Finite-size gap criteria for a qutrit chain with a matrix-product ground state

On an infinite chain with the states |0⟩, |1⟩, |2⟩, Ω has amplitudes ⋯A(s₁)A(s₂)⋯, where
A(0) = [[1,2], [1,0]]
A(1) = [[2,0], [1,−1]]
A(2) = [[0,1], [−1,0]]
In H = Σhᵢ, each h projects 2 adjacent sites on the kernel of their density matrix in Ω. Bound the bulk gap Δ.

All bounds are rounded outwards (lower ones down, upper ones up). The percentage width comes from the printed bounds, as does the percentage after “at least”, which is rounded down.

The entries of A(s₁)A(s₂) give the 2-site states that occur in Ω:
(1,1): 3|00⟩ + 4|01⟩ − 2|02⟩ + 2|10⟩ + 4|11⟩ + |20⟩ + |21⟩ − |22⟩
(1,2): 2|00⟩ − 2|01⟩ + |02⟩ + 4|10⟩ + 2|12⟩ − |21⟩
(2,1): |00⟩ + 2|01⟩ + |11⟩ + |12⟩ − |20⟩ − 2|21⟩
(2,2): 2|00⟩ + |02⟩ + 2|10⟩ + |11⟩ + |12⟩ − 2|20⟩ − |22⟩
They span 4 of 9 dimensions. Products of length 2 span all 2×2 matrices and 3 sites have exactly 4 zero-energy states. So on any longer stretch those differ only by their end indices, and Ω is the infinite chain's only one. The range of h is the orthogonal complement, spanned by these orthogonal vectors (squared norms in brackets):
φ₁ = |00⟩ − |01⟩ − |10⟩ + |11⟩ + |22⟩ (5)
φ₂ = 2|00⟩ + |01⟩ + |02⟩ − |10⟩ − 2|11⟩ + |12⟩ + |20⟩ + |21⟩ (14)
φ₃ = |01⟩ + 2|02⟩ + |10⟩ − 2|12⟩ + 2|22⟩ (14)
φ₄ = 2|00⟩ − 2|01⟩ + 5|02⟩ − 2|10⟩ + 2|11⟩ − 5|12⟩ + 5|20⟩ − 5|21⟩ − 8|22⟩ (180)
φ₅ = 20|00⟩ − 4|01⟩ − 25|02⟩ + 4|10⟩ − 20|11⟩ − 25|12⟩ − 11|20⟩ − 11|21⟩ (2324)

H² is H plus anticommutators, and only those of overlapping terms can be negative. Projectors obey {h₁,h₂} ≥ −c(h₁ + h₂), where c² is the largest eigenvalue x < 1 of h₁h₂. Its distinct blocks with such an x above 0:
On the 27 states connected to |000⟩ h₁ and h₂ have ranks 15 and 15; x = 0.195
So c ≤ 0.442: H² ≥ (1 − 2c)H gives Δ ≥ 0.116.

Finite-size criteria. Let εₘ be the least nonzero level of m consecutive terms. Here ε₅ ≥ 0.2624, so for weights wⱼ the translates of (Σwⱼhⱼ)² sum to at least ε₅(Σwⱼ)²H/5, by Cauchy–Schwarz. That sum counts the products of terms n apart with weight qₙ = Σwⱼwⱼ₊ₙ. Compared with q₁H², it lacks only products of commuting terms, which are ≥ 0, and h² = h bounds its excess.
Knabe's flat weights: w = (1, 1, 1, 1, 1), q = (5, 4, 3, 2, 1), so 4H² + H ≥ (5²/5)·0.2624H, and Δ ≥ 0.078.
Gosset and Mozgunov's j(m + 1 − j): w = (5, 8, 9, 8, 5), q = (259, 224, 154, 80, 25), so 224H² + 35H ≥ (35²/5)·0.2624H, and Δ ≥ 0.130.

The transfer map E(X) = ΣA(s)XA(s)ᵀ is [[5,2,2,5], [3,−2,1,0], [3,1,−2,0], [3,−1,−1,1]] on X₁₁,X₁₂,X₂₁,X₂₂. From (x + 4)(x + 3)(x − 1)(x − 8) = 0 its top eigenvalue is λ = 8, with left eigenvector L = [[7,1], [1,5]] and right R = [[3,1], [1,1]]. The next in modulus is −4, so the correlation length is 1.44.

Upper bound. Superpose, with phases zˣ = e^(ikx), the states in which site x has B in place of A, where B(0) = e₁₁ + e₁₂, B(1) = −e₂₁, B(2) = 4e₁₁ + e₁₂ + e₂₁ + 2e₂₂ in matrix units eᵢⱼ. A term of H feels only the copies with B under it, and each φ contributes:
φ | N = ⟨φ|BA + zAB⟩ | tr(N†LNR)/‖φ‖²
φ₁ | (−2+2z)e₁₁ + (7+z)e₁₂ + (−3−3z)e₂₁ + (3−z)e₂₂ | 586/5 + (238/5) cos k
φ₂ | (20+11z)e₁₁ + (11+7z)e₁₂ + (12+5z)e₂₁ + e₂₂ | 21115/14 + 1252 cos k
φ₃ | (−1−2z)e₁₁ + (9+12z)e₁₂ + (−5−5z)e₂₁ + (2+3z)e₂₂ | 1755/14 + (852/7) cos k
φ₄ | (−19−11z)e₁₁ + (24−3z)e₁₂ + (9+34z)e₂₁ + (21+13z)e₂₂ | 16507/90 + (10871/90) cos k
φ₅ | (−101−303z)e₁₁ + (−58−147z)e₁₂ + (−41−160z)e₂₁ + (17+35z)e₂₂ | 1595.1 + 944.69 cos k
The sum 3529.3 + 2486.8 cos k, over λ²tr(LR) = 1792, is the energy per site: 0.5818 at k = π. Less their component 11/56 along Ω, copies 0,1,2,3 sites apart overlap by 2.45, −0.252, 0.138, −0.0728, and the Fourier sum of all overlaps is the squared norm per site, 1129/320. So Δ ≤ 0.165. The single mode Σₓe^(ikx)(Oₓ − ⟨O⟩)Ω with O = |2⟩⟨0| and k = π gives 0.387. Optimizing B on 1, 2, 3, 4, 5 sites (8, 24, 72, 216, 648 parameters, 2 s) gives Δ ≤ 0.1620, 0.1615, 0.1614, 0.1614, 0.1614 at k = π.

The lower bounds from each length follow. A semidefinite program also finds a γ for which H² − γH splits into positive m-term pieces and positive distant products, so Δ ≥ γ.
m | largest matrix | εₘ ≥ | Knabe | Gosset–Mozgunov | unknowns in the program | γ | seconds
2 | 27 | 0.5586 | 0.1172 | 0.1172 | 15 | 0.140 | 0.01
3 | 81 | 0.3893 | 0.0839 | 0.124 | 276 | 0.1574 | 0.09
4 | 243 | 0.3076 | 0.0768 | 0.128 | 3003 | 0.1603 | 8
5 | 729 | 0.2624 | 0.078 | 0.130 | – | not run | 0.4

So 0.1603 ≤ Δ ≤ 0.1614, a width of 0.68% of the upper bound. The level ε₅ exceeds Δ by at least 62%.

Multiplying A(1) by t and rebuilding h gives these brackets, from γ on 3 terms and B on 4 sites:
t | correlation length | Δ
1/3 | 2.34 | 0.0284 to 0.0295
1/2 | 1.96 | 0.0632 to 0.0648
1 | 1.44 | 0.157 to 0.162
2 | 1.41 | 0.170 to 0.172
3 | 1.43 | 0.150 to 0.153